Is there a gap in a four-state chain with the moves 01 ↔ 10, 13 ↔ 22 ↔ 31 and 23 ↔ 32?

Each site of an infinite chain has the states |0⟩, |1⟩, |2⟩, |3⟩, and H = Σhᵢ, where hᵢ acts on 2 consecutive sites as P₁ + 3P₂ + 3P₃ + P₄, with orthogonal projectors on
P₁: |01⟩ + 2|10⟩
P₂: |13⟩ + |22⟩ + |31⟩
P₃: 3|23⟩ + 2|32⟩
P₄: the span of |12⟩, |21⟩
Bound Δ, the infimum of the positive spectrum over all finite defects and domain walls between zero-energy states.

Lower bounds on the levels εₘ are rounded down.

The moves conserve the counts 2N(1) + N(2) and N(1) − N(3). Up to period 3, the repeating patterns on which no term acts are 0, 1, 3, 02, 03, 002, 003 and 033.

On 3 sites, h₁+h₂ splits the strings on which it acts into connected classes. Those with the lowest nonzero levels are:
001 010 100 (and 1 more with this spectrum): [[1,2,0], [2,5,2], [0,2,4]]/5, eigenvalues 0, 3/5, 7/5
012 102: [[6,2], [2,4]]/5, characteristic polynomial 5x² − 10x + 4, eigenvalues (5 − √5)/5, (5 + √5)/5
113 122 131 221 311: [[1,1,1,0,0], [1,2,1,0,0], [1,1,2,1,1], [0,0,1,2,1], [0,0,1,1,1]], characteristic polynomial x(x² − 3x + 1)(x² − 5x + 3), eigenvalues 0, (3 − √5)/2, (5 − √13)/2, (3 + √5)/2, (5 + √13)/2
123 132 213 222 231 312 321: [[40,18,0,0,0,0,0], [18,25,0,13,0,13,0], [0,0,26,13,13,0,0], [0,13,13,26,13,13,0], [0,0,13,13,40,0,18], [0,13,0,13,0,26,0], [0,0,0,0,18,0,25]]/13, characteristic polynomial 169x⁷ − 2704x⁶ + 16731x⁵ − 50700x⁴ + 78923x³ − 61178x² + 21759x − 2676, eigenvalues 0.253, 0.622, 0.758, 2.08, …
133 223 232 313 322 331: [[13,13,0,13,0,0], [13,40,18,13,0,0], [0,18,39,0,18,0], [13,13,0,26,13,13], [0,0,18,13,25,13], [0,0,0,13,13,13]]/13, characteristic polynomial x²(x − 3)²(169x² − 1014x + 521), eigenvalues 0 (×2), (39 − 10√10)/13, 3 (×2), (39 + 10√10)/13
201 210: [[1,2], [2,9]]/5, characteristic polynomial 5x² − 10x + 1, eigenvalues (5 − 2√5)/5, (5 + 2√5)/5

Lower bounds. Let εₘ be the least nonzero level of m consecutive terms with open ends. Terms more than 1 apart commute, so their products are ≥ 0, and ‖h‖ ≤ 3. Squaring the block and adding its translates, as Knabe did, then gives Δ ≥ (mεₘ − 3)/(m − 1), which no length below makes positive. A semidefinite program also looks for a γ for which H² − γH splits into positive m-term pieces and positive distant products, so Δ ≥ γ.
m | largest matrix | εₘ ≥ | in the class of | unknowns in the program | γ | seconds
2 | 7 | 0.1055 | 201 | 5 | fails (≈ −1.8) | 0.03
3 | 19 | 0.0202 | 2001 | 77 | fails (≈ −0.18) | 0.1
4 | 51 | 0.00460 | 20001 | – | not run | 0.1
5 | 141 | 0.00111 | 200001 | – | not run | 0.3

Upper bounds. H maps a finite defect in such patterns only to other shapes and positions of it, and any positive level among these is at least Δ (z is the Bloch phase per step, tried at ±1). A search of hundreds of defects for low levels gave these examples:
- …333 2 333… only hops, in steps of 1. On it 13H = 39 + 18z + 18z⁻¹. At z = −1 this is 3/13.
- …000 1 000… only hops, in steps of 1. On it 5H = 5 + 2z + 2z⁻¹. At z = −1 this is 1/5.
- …111 3 111… and …111 22 111… form a closed class, which travels in steps of 1. On it H = [[2+z+z⁻¹,1+z⁻¹], [1+z,3]]. Its rank is 1 at z = −1, with null vector (1, 0), but 2 at z = 1. So a band rises continuously from zero, as about 0.67 times the squared change in wave number.

Hence Δ = 0, and no block of any length could give a positive bound.